Lowest level of a dodecomino with attractive walls

· · A B C
· D E F G
H I J · ·
K L · · ·

In the union of these 12 unit squares, a particle has the energy ∫|∇ψ|² + ∮αψ², so that ∂ψ/∂n + αψ = 0 on the boundary. Here α = −0.5 on every wall. Bound the lowest eigenvalue λ, in the continuum. Which shared edges matter most to the lower bound?

Bounds are rounded outwards (lower ones down, upper ones up). Gaps and losses come from the printed bounds.

A constant ψ gives λ ≤ (−0.5×18)/12 = −3/4. Along a straight run of squares, the energy per unit probability is at least the lowest level of an interval with the same length and end coefficients.

direction | runs | length | α at the ends | level ≥
along x | ABC, HIJ | 3 | −0.5, −0.5 | −0.4358
along x | DEFG | 4 | −0.5, −0.5 | −0.3599
along x | KL | 2 | −0.5, −0.5 | −0.5956
along y | AEJ, DIL | 3 | −0.5, −0.5 | −0.4358
along y | BF, CG, HK | 2 | −0.5, −0.5 | −0.5956

No square's two runs are cheaper than K's, so slicing gives λ ≥ −1.1912.

From above, try a piecewise bilinear ψ with these corner values:

 ·  · 10  7  8 12
 · 12  7  5  6  9
16  9  6  7  8 12
13  9  9 11  ·  ·
18 13 16  ·  ·  ·

Summed over A to L, ∫|∇ψ|² = (76 + 30 + 112 + 124 + 12 + 30 + 112 + 204 + 36 + 88 + 244 + 204)/6 = 212 and ∫ψ² = (1930 + 1536 + 2812 + 2662 + 1410 + 1536 + 2812 + 5070 + 2466 + 2494 + 6442 + 5070)/36 = 3020/3. The integral of ψ² is 6890/3 where α = −0.5. So λ ≤ −2809/3020 ≤ −0.9301.

Hersch's method gives each shared edge its own number p, and adds p∫ψ² over that edge to the energy on one side and −p∫ψ² on the other, which changes nothing in total. Each square then separates into intervals with these Robin coefficients at their ends (α at walls), and λ is at least the lowest square's level. The table gives each interval's two coefficients and its ground state, with rounded constants and coordinates measured within the square, and adds up the exact levels, each rounded down.

square | x ends: ground state | y ends: ground state | level ≥
A | (−0.5, 0.122): cosh(0.707(1−x) + 0.17) | (0.148, −0.5): cosh(0.693y + 0.22) | −0.5000 − 0.4807 = −0.9807
B | (−0.122, −0.277): cosh(0.648x − 0.19) | (0.043, −0.5): cosh(0.749y + 0.057) | −0.4195 − 0.5610 = −0.9805
C | (0.277, −0.5): cosh(0.624x + 0.48) | (0.006, −0.5): cosh(0.769y + 0.0078) | −0.3898 − 0.5907 = −0.9805
D | (−0.5, 0.37): cosh(0.574(1−x) + 0.77) | (−0.067, −0.5): cosh(0.807y − 0.083) | −0.3290 − 0.6517 = −0.9807
E | (−0.37, 0.029): cosh(0.629(1−x) + 0.046) | (−0.393, −0.148): cosh(0.764(1−y) − 0.20) | −0.3956 − 0.5844 = −0.9800
F | (−0.029, −0.292): cosh(0.591x − 0.049) | (−0.5, −0.043): cosh(0.794(1−y) − 0.054) | −0.3491 − 0.6313 = −0.9804
G | (0.292, −0.5): cosh(0.616x + 0.52) | (−0.5, −0.006): cosh(0.775(1−y) − 0.0077) | −0.3797 − 0.6005 = −0.9802
H | (−0.5, 0.467): cosh(0.519(1−x) + 1.5) | (−0.134, −0.5): cosh(0.843y − 0.16) | −0.2695 − 0.7105 = −0.9800
I | (−0.467, 0.083): cosh(0.695(1−x) + 0.12) | (−0.469, 0.067): cosh(0.706(1−y) + 0.095) | −0.4827 − 0.4981 = −0.9808
J | (−0.083, −0.5): cosh(0.816x − 0.10) | (−0.5, 0.393): cosh(0.561(1−y) + 0.87) | −0.6655 − 0.3145 = −0.9800
K | (−0.5, 0.136): cosh(0.700(1−x) + 0.20) | (−0.5, 0.134): cosh(0.701(1−y) + 0.19) | −0.4896 − 0.4911 = −0.9807
L | (−0.136, −0.5): cosh(0.844x − 0.16) | (−0.5, 0.469): cosh(0.518(1−y) + 1.5) | −0.7123 − 0.2683 = −0.9806

Hence λ ≥ −0.9808, set by I. Subdividing tightens this. Each row below uses the optimal p on its grid for the lower bound, and Rayleigh–Ritz with piecewise biquadratic functions for the upper one. Graded parts grow as 1:3:5:… from both ends.

parts per side | numbers p | functions | lower | upper | gap/(−upper) | time
1 | 15 | 67 | −0.9804 | −0.9718 | 0.88% | 10 ms
2 equal | 78 | 229 | −0.9748 | −0.9723 | 0.26% | 30 ms
4 graded | 348 | 841 | −0.97335 | −0.97254 | 0.083% | 50 ms
8 graded | 1464 | 3217 | −0.97280 | −0.97258 | 0.023% | 0.2 s
16 graded | 6000 | 12577 | −0.972641 | −0.972585 | 0.0058% | 0.8 s

The undivided squares give −0.9804 with optimal p. Here one edge at a time is held at p = 0, a plain Neumann cut, and the others are re-optimized.

edge | size of its best p | λ ≥ | loss
I–L | 0.47 | −1.0430 | 0.0626
H–I | 0.47 | −1.0428 | 0.0624
F–G | 0.29 | −0.9978 | 0.0174
E–J | 0.39 | −0.9959 | 0.0155
B–C | 0.28 | −0.9953 | 0.0149
D–E | 0.37 | −0.9950 | 0.0146
K–L | 0.14 | −0.9903 | 0.0099
H–K | 0.13 | −0.9901 | 0.0097
A–E | 0.15 | −0.9831 | 0.0027
A–B | 0.12 | −0.9817 | 0.0013
I–J | 0.08 | −0.9815 | 0.0011
D–I | 0.07 | −0.9811 | 0.0007
B–F | 0.04 | −0.9805 | 0.0001
E–F | 0.03 | −0.9804 | <0.0001

No other edge costs more than the last row.